One electron on the bare nuclei of C₂H₆N₂ (SMILES N/C=C/N)

The 10 nuclei of C₂H₆N₂ are fixed by this idealized Z-matrix, in bohr and degrees:
N1
C2 N1 2.6
C3 C2 2.5 N1 127
N4 C3 2.6 C2 127 N1 180
H5 N1 1.9 C2 113 C3 145
H6 N1 1.9 C2 113 C3 20
H7 C2 2.05 N1 113 H5 −35
H8 C3 2.05 C2 120 N1 0
H9 N4 1.9 C3 113 C2 −145
H10 N4 1.9 C3 113 C2 −20
One nonrelativistic electron in ℝ³ has H = −½Δ − Σ Zᵢ/rᵢ in atomic units. We enclose the deepest levels of this ion, C₂H₆N₂³¹⁺.

Bounds are rounded outwards (lower ones down, upper ones up). Percentages come from the printed numbers.

Near a nucleus Z, the other 9 attract by Φ + U₁ + U₂ + …, where the multipole Uₗ has the angular mean square (Mₗrˡ)²/(2l+1), so M₁ is the field. Its 1s level should be near e = −Z²/2 − Φ. Distances are shown rounded, but all sums use them unrounded.
N1 and N4: Φ = 6/2.6 + 6/4.56 + 7/6.996 + 2×1/1.9 + 1/3.89 + 1/5.10 + 1/8.26 + 1/7.48 ≈ 6.384, so e ≈ −30.884. The fields at N1, 0.89 from C2, 0.29 from C3, 0.28 from H5, 0.28 from H6 and 5 more, combine to M₁ = 1.22; M₂ = 0.380 and M₃ = 0.234.
C2 and C3: Φ = 7/2.6 + 6/2.5 + 7/4.56 + 2×1/3.77 + 1/2.05 + 1/3.95 + 1/6.02 + 1/4.90 ≈ 8.268, so e ≈ −26.268. The fields at C2, 1.0 from N1, 0.96 from C3, 0.34 from N4, 0.24 from H7 and 5 more, combine to M₁ = 0.789; M₂ = 0.646 and M₃ = 0.290.

Cutting space into disjoint balls and their exterior, with Neumann conditions, lowers every level. For a nucleus alone in a ball of radius d, the slopes of hydrogen's regular s and p solutions at Zd give floors, in units of Z²: N (d = 0.8) has its first two levels above −0.503×49 and −0.181×49; C (d = 0.9) has its first two levels above −0.504×36 and −0.183×36; H (d = 0.6) has no level under −2.557. In C2's ball the others attract by at most Σ Z/(distance − 0.9) ≈ 7/1.7 + 6/1.6 + 7/3.66 + 2×1/2.87 + 1/1.15 + 1/3.05 + 1/5.12 + 1/3.996, which rounds up to 12.2. The exterior's potential is harmonic, so it is lowest on some ball's surface. For each ball, here are that attraction, the floors under its first two levels, and the floor under the potential on its surface.
ball | others | first | second | surface
N1, N4 | 8.8 | −33.5 | −17.7 | −17.6
C2, C3 | 12.2 | −30.4 | −18.8 | −18.9
H6 (the worst H) | 10.8 | −13.4 | – | −12.5
So at most 4 levels lie under ρ = −18.9, set by C2's surface, and the ground energy is at least −33.5, against −512 for the united atom.

With that count, Temple's lower bound lies about σ²/(−18.9 − e) under the energy of a trial function with variance σ². A plain 1s has σ² ≈ M₁²/Z² + 9M₂²/2Z⁴ + 45M₃²/Z⁶. The factor 1 + Σ Uₗ(1/(lZ²) + r/((l+1)Z)), over l ≤ L, cancels those multipoles and gains about 9M₁²/4Z⁴ + 15M₂²/2Z⁶ + 525M₃²/8Z⁸.
N1 and N4: σ² ≈ 1.22²/49 + 0.380²/534 + 0.234²/2614 ≈ 0.031, and with every remainder bounded it is at most 0.031, costing 0.031/12.0 = 0.0026. Polarizing gains 0.0014 + 9.2×10⁻⁶ + 6.2×10⁻⁷, and leaves σ² ≤ 0.00040, 4.8×10⁻⁵, 2.1×10⁻⁵ for L = 1, 2, 3.
C2 and C3: σ² ≈ 0.789²/36 + 0.646²/288 + 0.290²/1037 ≈ 0.019, and with every remainder bounded it is at most 0.020, costing 0.020/7.37 = 0.0027. Polarizing gains 0.0011 + 6.7×10⁻⁵ + 3.3×10⁻⁶, and leaves σ² ≤ 0.0017, 0.00014, 2.6×10⁻⁵ for L = 1, 2, 3.

Lehmann's method treats the 4 functions together: if (H−λ)(H−ρ) is negative on the span of m of them, m levels lie between λ and ρ. Terms between sites are bounded by Cauchy–Schwarz. This and Ritz's upper bounds take 0.4 s of interval arithmetic. The table has each level's enclosure without polarization, its widths before rounding as L grows, and the best enclosure.
level | near | L=0 | widths at L=1, 2, 3 | best | width/Φ
1 | N1/N4 | [−30.8861, −30.8835] | 3×10⁻⁵, 4×10⁻⁶, 2×10⁻⁶ | [−30.884913, −30.884911] | 3×10⁻⁵%
2 | N1/N4 | [−30.8861, −30.8835] | 3×10⁻⁵, 4×10⁻⁶, 2×10⁻⁶ | [−30.884913, −30.884911] | 3×10⁻⁵%
3 | C2/C3 | [−26.2717, −26.2675] | 0.002, 0.001, 0.001 | [−26.271, −26.268] | 0.04%
4 | C2/C3 | [−26.2702, −26.2661] | 0.002, 0.001, 0.001 | [−26.269, −26.267] | 0.02%

C2 and C3, 2.5 apart, have an element of H − e of at most 0.002 between their functions, which limits the widths more than σ² does. Levels 3 and 4 aren't resolved, and differ by at most 0.0040. The balls' −33.5 was 8.5% too low.